Local energies for the quantum dimer model on a graph of twelve sites and 22 bonds

The bonds ⟨ij⟩ are 1–2, 1–3, 2–3, 2–4, 3–4, 3–5, 3–6, 4–6, 4–7, 5–6, 5–8, 6–7, 6–8, 6–9, 7–9, 7–10, 7–11, 8–9, 8–12, 9–11, 9–12, 10–11. The states are the coverings of all sites by disjoint bonds. Each way of re-pairing two dimers has amplitude −t, and adds v to the energy of the covering that allows it. Enclose the lowest eigenvalue E₀ for
  (a) t = 2; v = −1
  (b) t = 1; v = 2
  (c) t = 2; v = −3

Bounds are rounded outwards (lower ones down, upper ones up). Percentages come from the rounded numbers as printed.

(a) No off-diagonal element is positive, so by Perron–Frobenius some ground state is nonnegative and has every symmetry. The amplitudes are ψ₁ on [1–2 3–4 5–6 7–9 8–12 10–11], ψ₂ on [1–2 3–4 5–6 7–10 8–12 9–11], ψ₃ on [1–2 3–4 5–8 6–7 9–12 10–11], ψ₄ on [1–2 3–5 4–6 7–9 8–12 10–11], ψ₅ on [1–2 3–5 4–6 7–10 8–12 9–11], ψ₆ on [1–2 3–5 4–7 6–8 9–12 10–11], ψ₇ on [1–2 3–5 4–7 6–9 8–12 10–11], ψ₈ on [1–2 3–6 4–7 5–8 9–12 10–11], ψ₉ on [1–3 2–4 5–6 7–9 8–12 10–11], ψ₁₀ on [1–3 2–4 5–6 7–10 8–12 9–11], ψ₁₁ on [1–3 2–4 5–8 6–7 9–12 10–11]. On the amplitudes, H acts as
  (Hψ)₁ = −3ψ₁ − 2ψ₂ − 2ψ₄ − 2ψ₉
  (Hψ)₂ = −2ψ₁ − 3ψ₂ − 2ψ₅ − 2ψ₁₀
  (Hψ)₃ = −2ψ₃ − 2ψ₈ − 2ψ₁₁
  (Hψ)₄ = −2ψ₁ − 3ψ₄ − 2ψ₅ − 2ψ₇
  (Hψ)₅ = −2ψ₂ − 2ψ₄ − 2ψ₅
  (Hψ)₆ = −2ψ₆ − 2ψ₇ − 2ψ₈
  (Hψ)₇ = −2ψ₄ − 2ψ₆ − 2ψ₇
  (Hψ)₈ = −2ψ₃ − 2ψ₆ − 2ψ₈
  (Hψ)₉ = −2ψ₁ − 2ψ₉ − 2ψ₁₀
  (Hψ)₁₀ = −2ψ₂ − 2ψ₉ − 2ψ₁₀
  (Hψ)₁₁ = −2ψ₃ − ψ₁₁
The row sums are −9, −9, −6, −9, −6, −6, −6, −6, −6, −6, −3, so E₀ ≥ −9 (Gershgorin).

For any positive ψ, the lowest level is a weighted average of the entry-by-entry ratios Hψ/ψ, as the overlap of ψ with that nonnegative ground state shows. So the least ratio is a lower bound (Barta), while ⟨H⟩ is an upper bound. ψ = (2, 2, 1, 2, 2, 1, 1, 1, 1, 1, 1) gives Hψ = (−16, −16, −6, −16, −12, −6, −8, −6, −8, −8, −3), with ratios −8, −8, −6, −8, −6, −6, −8, −6, −8, −8, −3. The least gives E₀ ≥ −8, and ⟨H⟩ = (−32 − 32 − 6 − 32 − 24 − 6 − 8 − 6 − 8 − 8 − 3)/(4 + 4 + 1 + 4 + 4 + 1 + 1 + 1 + 1 + 1 + 1) = −165/23 ≤ −7.1739.

ψ = (13, 12, 2, 11, 8, 3, 5, 2, 7, 7, 1) gives Hψ = (−99, −92, −10, −85, −62, −20, −38, −14, −54, −52, −5), with ratios of about −7.62, −7.67, −5, −7.73, −7.75, −6.67, −7.6, −7, −7.71, −7.43, −5. The least gives E₀ ≥ −31/4 = −7.75, and ⟨H⟩ = (−1287 − 1104 − 20 − 935 − 496 − 60 − 190 − 28 − 378 − 364 − 5)/(169 + 144 + 4 + 121 + 64 + 9 + 25 + 4 + 49 + 49 + 1) = −4867/639 ≤ −7.6165.

Hence −7.75 ≤ E₀ ≤ −7.6165, a gap of 2.9% of the trial energy's depth below the best unsymmetrized configuration (at −3). Numerically (uncertified) E₀ ≈ −7.6429, so the lower bound has 80% of the slack.

(b) Now
  (Hψ)₁ = 6ψ₁ − ψ₂ − ψ₄ − ψ₉
  (Hψ)₂ = −ψ₁ + 6ψ₂ − ψ₅ − ψ₁₀
  (Hψ)₃ = 4ψ₃ − ψ₈ − ψ₁₁
  (Hψ)₄ = −ψ₁ + 6ψ₄ − ψ₅ − ψ₇
  (Hψ)₅ = −ψ₂ − ψ₄ + 4ψ₅
  (Hψ)₆ = 4ψ₆ − ψ₇ − ψ₈
  (Hψ)₇ = −ψ₄ − ψ₆ + 4ψ₇
  (Hψ)₈ = −ψ₃ − ψ₆ + 4ψ₈
  (Hψ)₉ = −ψ₁ + 4ψ₉ − ψ₁₀
  (Hψ)₁₀ = −ψ₂ − ψ₉ + 4ψ₁₀
  (Hψ)₁₁ = −ψ₃ + 2ψ₁₁
The row sums are 3, 3, 2, 3, 2, 2, 2, 2, 2, 2, 1, so E₀ ≥ 1.

ψ = (1, 1, 3, 1, 1, 2, 2, 2, 1, 1, 5) gives Hψ = (3, 3, 5, 2, 2, 4, 5, 3, 2, 2, 7), with ratios of about 3, 3, 1.67, 2, 2, 2, 2.5, 1.5, 2, 2, 1.4. The least gives E₀ ≥ 7/5 = 1.4, and ⟨H⟩ = (3 + 3 + 15 + 2 + 2 + 8 + 10 + 6 + 2 + 2 + 35)/(1 + 1 + 9 + 1 + 1 + 4 + 4 + 4 + 1 + 1 + 25) = 22/13 ≤ 1.6924.

ψ = (1, 1, 10, 1, 1, 4, 2, 6, 1, 1, 19) gives Hψ = (3, 3, 15, 2, 2, 8, 3, 10, 2, 2, 28), with ratios of about 3, 3, 1.5, 2, 2, 2, 1.5, 1.67, 2, 2, 1.47. The least gives E₀ ≥ 28/19 ≥ 1.4736, and ⟨H⟩ = (3 + 3 + 150 + 2 + 2 + 32 + 6 + 60 + 2 + 2 + 532)/(1 + 1 + 100 + 1 + 1 + 16 + 4 + 36 + 1 + 1 + 361) = 794/523 ≤ 1.5182.

Hence 1.4736 ≤ E₀ ≤ 1.5182, a gap of 9.3% of the trial energy's depth below the best unsymmetrized configuration (at 2). Numerically E₀ ≈ 1.5006, so the lower bound has 61% of the slack.

(c) Now
  (Hψ)₁ = −9ψ₁ − 2ψ₂ − 2ψ₄ − 2ψ₉
  (Hψ)₂ = −2ψ₁ − 9ψ₂ − 2ψ₅ − 2ψ₁₀
  (Hψ)₃ = −6ψ₃ − 2ψ₈ − 2ψ₁₁
  (Hψ)₄ = −2ψ₁ − 9ψ₄ − 2ψ₅ − 2ψ₇
  (Hψ)₅ = −2ψ₂ − 2ψ₄ − 6ψ₅
  (Hψ)₆ = −6ψ₆ − 2ψ₇ − 2ψ₈
  (Hψ)₇ = −2ψ₄ − 2ψ₆ − 6ψ₇
  (Hψ)₈ = −2ψ₃ − 2ψ₆ − 6ψ₈
  (Hψ)₉ = −2ψ₁ − 6ψ₉ − 2ψ₁₀
  (Hψ)₁₀ = −2ψ₂ − 2ψ₉ − 6ψ₁₀
  (Hψ)₁₁ = −2ψ₃ − 3ψ₁₁
The row sums are −15, −15, −10, −15, −10, −10, −10, −10, −10, −10, −5, so E₀ ≥ −15.

ψ = (6, 6, 1, 5, 3, 1, 2, 1, 3, 3, 1) gives Hψ = (−82, −78, −10, −67, −40, −12, −24, −10, −36, −36, −5), with ratios of about −13.67, −13, −10, −13.4, −13.33, −12, −12, −10, −12, −12, −5. The least gives E₀ ≥ −41/3 ≥ −13.6667, and ⟨H⟩ = (−492 − 468 − 10 − 335 − 120 − 12 − 48 − 10 − 108 − 108 − 5)/(36 + 36 + 1 + 25 + 9 + 1 + 4 + 1 + 9 + 9 + 1) = −13.

ψ = (18, 16, 1, 15, 9, 2, 5, 1, 7, 7, 1) gives Hψ = (−238, −212, −10, −199, −116, −24, −64, −12, −92, −88, −5), with ratios of about −13.22, −13.25, −10, −13.27, −12.89, −12, −12.8, −12, −13.14, −12.57, −5. The least gives E₀ ≥ −199/15 ≥ −13.2667, and ⟨H⟩ = (−4284 − 3392 − 10 − 2985 − 1044 − 48 − 320 − 12 − 644 − 616 − 5)/(324 + 256 + 1 + 225 + 81 + 4 + 25 + 1 + 49 + 49 + 1) = −1670/127 ≤ −13.1496.

Hence −13.2667 ≤ E₀ ≤ −13.1496, a gap of 2.8% of the trial energy's depth below the best unsymmetrized configuration (at −9). Numerically E₀ ≈ −13.1666, so the lower bound has 85% of the slack.